BeHe₃⁹⁺ as a chain with a short middle bond: a two-sided bound from Temple's inequality, with the next level bounded by Sturmians

An electron moves around these fixed nuclei, with positions (x, y, z) in bohr:
  1: charge 4 at (0, 0, −0.209)
  2: charge 2 at (0, 0, 0.207)
  3: charge 2 at (0, 0, 0.527)
  4: charge 2 at (0, 0, 0.943)
E is the ground-state energy. In atomic units, without the constant repulsion between the nuclei, H = −∇²/2 + V, where V is the sum over the nuclei of −(charge)/(distance from the nucleus). Write Δ for ∇².
A variational calculation with many Gaussians gives E ≈ −18.496 (computed). It guides the search, but the proof does not rely on it. The task is to bound E from both sides, without a basis set. Proved bounds are rounded outwards at each step, and the window comes from the printed bounds.

Let E₁ be the next level among states that are even in x and y, as the lowest one is. On these states (H − E)(H − E₁) ≥ 0, as no level lies between. For a trial state with mean ⟨H⟩ < E₁ and variance σ² = ⟨H²⟩ − ⟨H⟩², that gives
  ⟨H⟩ − σ²/(E₁ − ⟨H⟩) ≤ E ≤ ⟨H⟩ (Temple's inequality).
E₁ may be replaced by a proved lower bound that is still above ⟨H⟩, but not by a variational estimate, which is too high. So first bound E₁ from below.

Let T = (k² − ∇²)/2. By the Birman–Schwinger principle, H has as many levels below −k²/2 as −kT⁻¹V has eigenvalues above k. For one nucleus of charge Z, that operator's eigenvalues are Z/n, and its eigenfunctions are the Sturmians of shell n, which are hydrogen-like orbitals that all have the exponent k. Keep the shells n ≤ N on each nucleus, and raise its other eigenvalues to Z/(N + 1). In the inner product ⟨f|T|g⟩, that gives
  −kT⁻¹V ≤ C + F,
where the number C is the sum of Z/(N + 1) over the nuclei, and F is the sum of Z(1/n − 1/(N + 1)) times the projection on each shell that is kept. F has finite rank, so its eigenvalues are those of a small matrix of the Sturmians' overlaps. These are polynomials times exponentials, such as (1 + kR) exp(−kR) for two 1s Sturmians a distance R apart. If C plus F's second largest eigenvalue on these states is at most k, then E₁ ≥ −k²/2. Here are the smallest such k, rounded up, as shells are added:
  N | size of the matrix | C | k | F's two largest eigenvalues | −k²/2, rounded down
  1 | 4 | 5.000 | 6.4 | 2.156, 1.395 | −20.5
  2 | 12 | 3.333 | 5.6 | 3.242, 2.262 | −15.7
  3 | 28 | 2.500 | 5.35 | 3.984, 2.849 | −14.4
At k = 5.35, the condition was verified in interval arithmetic, which proves E₁ ≥ −14.4.

Terms that are alike share a coefficient, and are written as sums:
  Σ is over all the nuclei
  Σ_A is over nucleus 1
  Σ_B is over nucleus 2
  Σ_K is over the pair (2, 3), 0.32 apart
  Σ_L is over the pair (1, 2), 0.42 apart
  Σ_M is over the pair (3, 4), 0.42 apart
Inside a sum, a is the electron's distance from the first nucleus and b from the second. So |∇a| = 1 and Δa = 2/a, and c = ∇a·∇b is the cosine of the angle between the directions to the two nuclei. Also r² = x² + y² + z².

Now take ψ = P, with P a combination of Slater-like functions, so that Hψ = VP − ΔP/2. The variance is the mean square of Hψ/ψ − ⟨H⟩, the deviation of the local energy. The tables of regions show where that is large, but do not steer the search. Each round scans a fixed list of functions, with exponents and constants sized from the variational calculation, skipping any that are nearly combinations of those in use. Of the candidates that do not raise ⟨H⟩ too far, it keeps the one that gives the least σ². The others shown are sampled afterwards, favouring a low σ² or ⟨H⟩ but leaving out near-ties with the one kept. These rounds are only computed, and the last state is then treated rigorously.

Using the computed E, draw an exponent at random near 0.9√(−2E), and round it. Start with equal orbitals on all the nuclei, P = Σ(exp(−5.8a)).
Then ⟨H⟩ ≈ −16.20 and σ² ≈ 160. Temple's correction is about 160/1.8 ≈ 89.

Round 1. The variance comes from these regions:
  region | probability | share of σ² | mean deviation there
  within 0.1 of nucleus 1 | 2% | 3% | 9
  within 0.1 of nucleus 2 | 3% | 22% | 21
  within 0.1 of nucleus 3 | 3% | 24% | 24
  within 0.1 of nucleus 4 | 2% | 36% | 40
  in between | 85% | 14% | −2
  over 0.5 from every nucleus | 5% | 1% | −4.5
Some of the candidates have these Laplacians:
  f = exp(−5.8√(0.1 + r²)), Δf = (33.64r²/(0.1 + r²) + 5.8r²/((0.1 + r²)√(0.1 + r²)) − 17.4/√(0.1 + r²)) exp(−5.8√(0.1 + r²)).
  f = Σ_L((a + b) exp(−2.9a − 2.9b)), Δf = Σ_L((2/a − 5.8(a + b)/a + 2/b − 5.8(a + b)/b − 11.6(1 + c) + 16.82(1 + c)(a + b)) exp(−2.9a − 2.9b)).
  f = Σ_K(exp(−4.64a − 1.16b)), Δf = Σ_K((−9.28/a − 2.32/b + 1.3456(17 + 8c)) exp(−4.64a − 1.16b)).
  f = Σ_M(a exp(−5.8b)), Δf = Σ_M((2/a − 11.6a/b + 33.64a − 11.6c) exp(−5.8b)).
With the coefficients that minimize σ² for each of the 90 candidates, the results include:
  function | its coefficient | ⟨H⟩ | σ²
  exp(−5.8√(0.1 + r²)) | 11 | −18.03 | 33.2
  Σ_L((a + b) exp(−2.9a − 2.9b)) | 12 | −17.96 | 24.3
  Σ_K(exp(−4.64a − 1.16b)) | 1.8 | −16.56 | 132
  Σ_M(a exp(−5.8b)) | −1.3 | −16.85 | 138
Keep Σ_L((a + b) exp(−2.9a − 2.9b)). Rounded, P = Σ(exp(−5.8a)) + 10 Σ_L((a + b) exp(−2.9a − 2.9b)).
Then ⟨H⟩ ≈ −18.0 and σ² ≈ 25. Temple's correction is about 25/3.6 ≈ 6.9.

Round 2. The variance comes from these regions:
  region | probability | share of σ² | mean deviation there
  within 0.1 of nucleus 1 | 2% | 31% | −18
  within 0.1 of nucleus 2 | 2% | 3% | 2
  within 0.1 of nucleus 3 | 1% | 7% | 7
  within 0.1 of nucleus 4 | under 0.5% | 27% | 35
  in between | 80% | 28% | −0.3
  over 0.5 from every nucleus | 15% | 4% | 2.1
Some of the candidates have these Laplacians:
  f = Σ_M((b − a) exp(−5.8b)), Δf = Σ_M((−2/a + 2/b − 11.6(b − a)/b + 11.6(c − 1) + 33.64(b − a)) exp(−5.8b)).
  f = Σ_A(exp(−5.8a)/(1 + a)), Δf = Σ_A((−11.6/(a(1 + a)) + 33.64/(1 + a) − 2/(a(1 + a)²) + 11.6/(1 + a)² + 2/(1 + a)³) exp(−5.8a)).
  f = Σ_L(exp(−5.8a − 2.9b)), Δf = Σ_L((−11.6/a − 5.8/b + 8.41(5 + 4c)) exp(−5.8a − 2.9b)).
  f = Σ_K((a + b)² exp(−2.9a − 2.9b)), Δf = Σ_K((4(a + b)/a − 5.8(a + b)²/a + 4(a + b)/b − 5.8(a + b)²/b + 4(1 + c) − 23.2(1 + c)(a + b) + 16.82(1 + c)(a + b)²) exp(−2.9a − 2.9b)).
With the coefficients that minimize σ² for each of the 89 candidates, the results include:
  function | its coefficient | ⟨H⟩ | σ²
  Σ_M((b − a) exp(−5.8b)) | 1.4 | −18.12 | 16.9
  Σ_A(exp(−5.8a)/(1 + a)) | 3.9 | −18.16 | 9.21
  Σ_L(exp(−5.8a − 2.9b)) | 16 | −18.29 | 4.99
  Σ_K((a + b)² exp(−2.9a − 2.9b)) | 4.8 | −17.54 | 20.6
Keep Σ_L(exp(−5.8a − 2.9b)). Rounded, P = Σ(exp(−5.8a)) + 24 Σ_L((a + b) exp(−2.9a − 2.9b)) + 16 Σ_L(exp(−5.8a − 2.9b)).
Then ⟨H⟩ ≈ −18.3 and σ² ≈ 5.0. Temple's correction is about 5.0/3.9 ≈ 1.3.

Round 3. The variance comes from these regions:
  region | probability | share of σ² | mean deviation there
  within 0.1 of nucleus 1 | 3% | 11% | −2.4
  within 0.1 of nucleus 2 | 2% | 1% | −1.6
  within 0.1 of nucleus 3 | under 0.5% | 3% | −6
  within 0.1 of nucleus 4 | under 0.5% | 19% | 27
  in between | 82% | 55% | −0.2
  over 0.5 from every nucleus | 13% | 11% | 1.9
Some of the candidates have these Laplacians:
  f = Σ_B(exp(−20a)), Δf = Σ_B((400 − 40/a) exp(−20a)).
  f = Σ_L((a² − b²) exp(−10a)), Δf = Σ_L((−60a + 20b²/a + 100a² − 100b² + 40bc) exp(−10a)).
  f = z² exp(−10√(0.1 + r²)), Δf = (2 + 100r²z²/(0.1 + r²) + 10r²z²/((0.1 + r²)√(0.1 + r²)) − 70z²/√(0.1 + r²)) exp(−10√(0.1 + r²)).
With the coefficients that minimize σ² for each of the 88 candidates, the results include:
  function | its coefficient | ⟨H⟩ | σ²
  Σ_M((b − a) exp(−5.8b)) | 1.4 | −18.37 | 3.25
  Σ_B(exp(−20a)) | no gain (meaning under about 1%)
  Σ_L((a² − b²) exp(−10a)) | −4.1 | −18.29 | 4.17
  z² exp(−10√(0.1 + r²)) | 470 | −18.36 | 3.40
Keep Σ_M((b − a) exp(−5.8b)). Rounded, P = Σ(exp(−5.8a)) + 16 Σ_L((a + b) exp(−2.9a − 2.9b)) + 10 Σ_L(exp(−5.8a − 2.9b)) + 1.4 Σ_M((b − a) exp(−5.8b)).
Then ⟨H⟩ ≈ −18.36 and σ² ≈ 3.3. Temple's correction is about 3.3/4.0 ≈ 0.83.

Round 4. The variance comes from these regions:
  region | probability | share of σ² | mean deviation there
  within 0.1 of nucleus 1 | 3% | 13% | −2.4
  within 0.1 of nucleus 2 | 2% | 3% | 0.4
  within 0.1 of nucleus 3 | under 0.5% | 8% | within ±0.5
  within 0.1 of nucleus 4 | under 0.5% | 1% | 5
  in between | 82% | 60% | −0.2
  over 0.5 from every nucleus | 13% | 15% | 1.9
Some of the candidates have these Laplacians:
  f = Σ_L(exp(−5.8a)/(1 + b)), Δf = Σ_L((−11.6/(a(1 + b)) + 33.64/(1 + b) − 2/(b(1 + b)²) + 11.6c/(1 + b)² + 2/(1 + b)³) exp(−5.8a)).
  f = Σ_K(ab exp(−5a − 5b)), Δf = Σ_K((2a/b + 2b/a − 10a(2 + c) − 10b(2 + c) + 2c + 50ab(1 + c)) exp(−5a − 5b)).
  f = z² exp(−5.8√(0.1 + r²))/(0.1 + r²), Δf = (2/(0.1 + r²) − 40.6z²/((0.1 + r²)√(0.1 + r²)) − 14z²/(0.1 + r²)² + 33.64r²z²/(0.1 + r²)² + 29r²z²/((0.1 + r²)²√(0.1 + r²)) + 8r²z²/(0.1 + r²)³) exp(−5.8√(0.1 + r²)).
  f = z exp(−5.8√(0.3 + r²))/(0.3 + r²), Δf = (−29z/((0.3 + r²)√(0.3 + r²)) − 10z/(0.3 + r²)² + 33.64r²z/(0.3 + r²)² + 29r²z/((0.3 + r²)²√(0.3 + r²)) + 8r²z/(0.3 + r²)³) exp(−5.8√(0.3 + r²)).
With the coefficients that minimize σ² for each of the 87 candidates, the results include:
  function | its coefficient | ⟨H⟩ | σ²
  Σ_L(exp(−5.8a)/(1 + b)) | 2.7 | −18.356 | 2.38
  Σ_K(ab exp(−5a − 5b)) | 36 | −18.440 | 1.51
  z² exp(−5.8√(0.1 + r²))/(0.1 + r²) | 8.0 | −18.413 | 2.16
  z exp(−5.8√(0.3 + r²))/(0.3 + r²) | 5.2 | −18.377 | 3.14
Keep Σ_K(ab exp(−5a − 5b)). Rounded, P = Σ(exp(−5.8a)) + 8 Σ_L((a + b) exp(−2.9a − 2.9b)) + 5 Σ_L(exp(−5.8a − 2.9b)) + 1.4 Σ_M((b − a) exp(−5.8b)) + 36 Σ_K(ab exp(−5a − 5b)).
Then ⟨H⟩ ≈ −18.44 and σ² ≈ 1.5. Temple's correction is about 1.5/4.0 ≈ 0.38.

Round 5. The variance comes from these regions:
  region | probability | share of σ² | mean deviation there
  within 0.1 of nucleus 1 | 3% | 11% | −1.2
  within 0.1 of nucleus 2 | 2% | 3% | −0.7
  within 0.1 of nucleus 3 | 1% | 6% | −0.3
  within 0.1 of nucleus 4 | under 0.5% | 6% | 7
  in between | 83% | 61% | −0.1
  over 0.5 from every nucleus | 11% | 13% | 1.1
Some of the candidates have these Laplacians:
  f = Σ_M(exp(−1.16a − 4.64b)), Δf = Σ_M((−2.32/a − 9.28/b + 1.3456(17 + 8c)) exp(−1.16a − 4.64b)).
  f = Σ_L(ab exp(−2.9a − 2.9b)), Δf = Σ_L((2a/b + 2b/a − 5.8a(2 + c) − 5.8b(2 + c) + 2c + 16.82ab(1 + c)) exp(−2.9a − 2.9b)).
  f = Σ_A(a exp(−20a)), Δf = Σ_A((2/a − 80 + 400a) exp(−20a)).
  f = Σ_A(a² exp(−5.8a)), Δf = Σ_A((6 − 34.8a + 33.64a²) exp(−5.8a)).
  f = Σ_L(exp(−2.9a − 2.9b)), Δf = Σ_L((−5.8/a − 5.8/b + 16.82(1 + c)) exp(−2.9a − 2.9b)).
  f = Σ_L((a + b)² exp(−2.9a − 2.9b)), Δf = Σ_L((4(a + b)/a − 5.8(a + b)²/a + 4(a + b)/b − 5.8(a + b)²/b + 4(1 + c) − 23.2(1 + c)(a + b) + 16.82(1 + c)(a + b)²) exp(−2.9a − 2.9b)).
  f = Σ_K((b² − a²) exp(−10b)), Δf = Σ_K((20a²/b − 60b − 100a² + 40ac + 100b²) exp(−10b)).
With the coefficients that minimize σ² for each of the 86 candidates, the results include:
  function | its coefficient | ⟨H⟩ | σ²
  Σ_M(exp(−1.16a − 4.64b)) | −0.61 | −18.454 | 1.12
  Σ_L(ab exp(−2.9a − 2.9b)) | −7.4 | −18.464 | 1.16
  Σ_A(a exp(−20a)) | 0.79 | −18.443 | 1.45
  Σ_A(a² exp(−5.8a)) | −6.1 | −18.463 | 0.955
  Σ_L(exp(−2.9a − 2.9b)) | no gain
  Σ_L((a + b)² exp(−2.9a − 2.9b)) | −1.5 | −18.457 | 1.31
  Σ_K((b² − a²) exp(−10b)) | 0.87 | −18.442 | 1.37
Keep Σ_A(a² exp(−5.8a)). Rounded, P = Σ(exp(−5.8a)) + 9.4 Σ_L((a + b) exp(−2.9a − 2.9b)) + 5 Σ_L(exp(−5.8a − 2.9b)) + 1.4 Σ_M((b − a) exp(−5.8b)) + 34 Σ_K(ab exp(−5a − 5b)) − 6 Σ_A(a² exp(−5.8a)).
Then ⟨H⟩ ≈ −18.46 and σ² ≈ 0.96. Temple's correction is about 0.96/4.1 ≈ 0.23.

Round 6. The variance comes from these regions:
  region | probability | share of σ² | mean deviation there
  within 0.1 of nucleus 1 | 3% | 6% | −0.3
  within 0.1 of nucleus 2 | 2% | 2% | −0.4
  within 0.1 of nucleus 3 | 1% | 9% | −0.2
  within 0.1 of nucleus 4 | under 0.5% | 10% | 7
  in between | 85% | 66% | within ±0.05
  over 0.5 from every nucleus | 9% | 7% | within ±0.05
Some of the candidates have these Laplacians:
  f = Σ_L((b² − a²) exp(−20b)), Δf = Σ_L((40a²/b − 120b − 400a² + 80ac + 400b²) exp(−20b)).
  f = Σ_B(exp(−5.8a)/(0.3 + a)), Δf = Σ_B((−11.6/(a(0.3 + a)) + 33.64/(0.3 + a) − 2/(a(0.3 + a)²) + 11.6/(0.3 + a)² + 2/(0.3 + a)³) exp(−5.8a)).
  f = Σ_B(a² exp(−10a)), Δf = Σ_B((6 − 60a + 100a²) exp(−10a)).
  f = Σ_M(exp(−5.8b)/(0.3 + a)), Δf = Σ_M((−11.6/(b(0.3 + a)) + 33.64/(0.3 + a) − 2/(a(0.3 + a)²) + 11.6c/(0.3 + a)² + 2/(0.3 + a)³) exp(−5.8b)).
  f = Σ_L(b² exp(−5.8a)), Δf = Σ_L((6 − 11.6b²/a + 33.64b² − 23.2bc) exp(−5.8a)).
  f = Σ_M(exp(−5.8b)/(1 + a)), Δf = Σ_M((−11.6/(b(1 + a)) + 33.64/(1 + a) − 2/(a(1 + a)²) + 11.6c/(1 + a)² + 2/(1 + a)³) exp(−5.8b)).
With the coefficients that minimize σ² for each of the 85 candidates, the results include:
  function | its coefficient | ⟨H⟩ | σ²
  Σ_L((b² − a²) exp(−20b)) | −0.11 | −18.463 | 0.944
  Σ_B(exp(−5.8a)/(0.3 + a)) | 0.011 | −18.463 | 0.942
  Σ_B(a² exp(−10a)) | −3.5 | −18.464 | 0.938
  Σ_M(exp(−5.8b)/(0.3 + a)) | −0.29 | −18.471 | 0.525
  Σ_L(b² exp(−5.8a)) | 1.7 | −18.480 | 0.661
  Σ_M(exp(−5.8b)/(1 + a)) | −0.65 | −18.472 | 0.584
Keep Σ_M(exp(−5.8b)/(0.3 + a)). Rounded, P = Σ(exp(−5.8a)) + 8 Σ_L((a + b) exp(−2.9a − 2.9b)) + 4 Σ_L(exp(−5.8a − 2.9b)) + 0.8 Σ_M((b − a) exp(−5.8b)) + 35 Σ_K(ab exp(−5a − 5b)) − 5 Σ_A(a² exp(−5.8a)) − 0.3 Σ_M(exp(−5.8b)/(0.3 + a)).
Then ⟨H⟩ ≈ −18.47 and σ² ≈ 0.53. Temple's correction is about 0.53/4.1 ≈ 0.13.
One more round still finds a gain, but only six rounds were planned, so stop here.

For the last state kept, integration with interval arithmetic on boxes, with separate bounds at the nuclei and far away, gives −18.475 ≤ ⟨H⟩ ≤ −18.467 and σ² ≤ 0.536. Temple's correction is at most 0.536/4.06 ≤ 0.133, which proves −18.608 ≤ E ≤ −18.467, a window of 0.14.